A four-state model of the valence population of Ca in CaH₃⁻, bounded by hand

CaH₃⁻ is trigonal planar, in the yz plane with one bond along z. It has Ca–H = 2.13 Å. Take the Coulomb Hamiltonian Ĥ of 6 electrons (18 more are frozen) in 7 orbitals: 4a₁′² 3e′⁴ of Hartree–Fock (RHF) in def2-TZVP, and the 4 virtual combinations closest to the ANO-RCC-MB space. A is the valence population of Ca, the number of electrons in its atomic orbitals. Atomic orbitals are the valence ANO-RCC-MB functions, projected on the active orbitals and Löwdin-orthogonalized.

Keep only the RHF determinant Φ and the normalized parts 4a₁′ 3e′ → 5a₁′ 4e′ of ĤΦ, 3e′ → 4e′ of AΦ and 3e′² → 4e′² of ĤΦ. In that order, rounding defines a finite model. With rows separated by semicolons, the energy above Φ's, in 0.01 Eh, is
H = [0, 7, 0, 6; 7, 93, 5, −12; 0, 5, 42, 6; 6, −12, 6, 85],
and A = 1.7593 + 0.01B, with
B = [0, 0, 88, 0; 0, 76, 35, 0; 88, 35, 48, 63; 0, 0, 63, 95].
Enclose ⟨B⟩ in the lowest eigenvector ψ of H, whose eigenvalue is E₀. Bounds are rounded outwards.

The bounds on s² and 2sΔ, and the second proof's energy U, are rounded up before they are used. Widths and the percentage come from the printed numbers.

Without its first row and column, H has Gershgorin discs that start at 93 − 5 − 12 = 76, 42 − 5 − 6 = 31 and 85 − 12 − 6 = 67. By interlacing, its second eigenvalue is at least β = 31. The discs of B give −138 ≤ B ≤ 234. A trial vector with mean energy U and variance σ² is within an angle of ψ whose sine s obeys s² ≤ σ²/(σ² + (β − U)²). If B has mean b and variance Δ² in it, splitting ψ along and across it gives b − 2sΔ − s²(b + 138) ≤ ⟨B⟩ ≤ b + 2sΔ + s²(234 − b).

Φ itself has U = b = 0, σ² = 7² + 6² = 85 and Δ² = 88² = 7744. So s² ≤ 85/(85 + 31²) ≈ 0.0813, 2sΔ ≤ 50.2, and ⟨B⟩ lies in [−62, 70].

First-order perturbation theory gives (1, −7/93, 0/42, −6/85), and 20 times that rounds to v = (20, −2, 0, −1). Then v·v = 405, Hv = (−20, −34, −16, 59) and Bv = (0, −152, 1627, −95), so U = −391/405 ≈ −0.9654, σ² = 5293/405 − U² ≈ 12.137, b = 399/405 ≈ 0.985 and Δ² = 2679258/405 − b² ≈ 6614. So s² ≤ 12.137/(12.137 + 31.965²) ≈ 0.0118, 2sΔ ≤ 17.7, and ⟨B⟩ lies in [−19, 22].

Correcting each entry but the first by its residual over H_ii − U gives (20, −2 + 35.9/94, 16/43, −1 − 58/86), and 5 times that rounds to v = (100, −8, 2, −8). Then v·v = 10132, Hv = (−104, 62, −4, 28) and Bv = (176, −538, 8112, −634), so U = −11128/10132 ≈ −1.098302, σ² = 15460/10132 − U² ≈ 0.31959, b = 43200/10132 ≈ 4.264 and Δ² = 66526920/10132 − b² ≈ 6548. So s² ≤ 0.31959/(0.31959 + 32.098²) ≈ 0.000311, 2sΔ ≤ 2.86, and ⟨B⟩ lies in [1.3, 7.2].

A second proof needs no gap. If H + λB − L is positive, its mean in ψ gives λ⟨B⟩ ≥ L − E₀ ≥ L − U, with U = −1.0983 from the last v. Each L is just under the lowest eigenvalue of H + λB, found numerically, at the best of 12 round λ of each sign. For λ = 0.005 and L = −1.083 that matrix is [1.083, 7, 0.44, 6; 7, 94.463, 5.175, −12; 0.44, 5.175, 43.323, 6.315; 6, −12, 6.315, 86.558]. Eliminating from the last row up, exactly but shown rounded, leaves [0.66709, 7.83181, 0.00226; 7.83181, 92.79938, 6.05048; 0.00226, 6.05048, 42.86228], then [0.66709, 7.83149; 7.83149, 91.94528], and finally 0.66709 − 7.83149²/91.94528 ≈ 4×10⁻⁵. All pivots are positive, so ⟨B⟩ ≥ (−1.083 + 1.0983)/0.005 = 3.06.

For λ = −0.005 and L = −1.1292 that matrix is [1.1292, 7, −0.44, 6; 7, 93.7492, 4.825, −12; −0.44, 4.825, 42.8892, 5.685; 6, −12, 5.685, 85.6542]. Eliminating from the last row up, exactly but shown rounded, leaves [0.70891, 7.84059, −0.83823; 7.84059, 92.06802, 5.62146; −0.83823, 5.62146, 42.51188], then [0.69238, 7.95143; 7.95143, 91.32468], and finally 0.69238 − 7.95143²/91.32468 ≈ 6×10⁻⁵. All pivots are positive, so ⟨B⟩ ≤ (−1.1292 + 1.0983)/(−0.005) = 6.18.

The second proof's interval is 1.9 times narrower than the first proof's best. Together they put ⟨B⟩ in [3.06, 6.18], and this model's ⟨A⟩ in [1.7899, 1.8211]. Diagonalization (uncertified) gives E₀ = −1.1022, a second eigenvalue of 40.4 against β = 31, and ⟨B⟩ = 4.616, of whose size the width is 68%. With all ¹A₁ states of these orbitals, ⟨A⟩ would be 1.862; the bounds cover neither the truncation nor the rounding.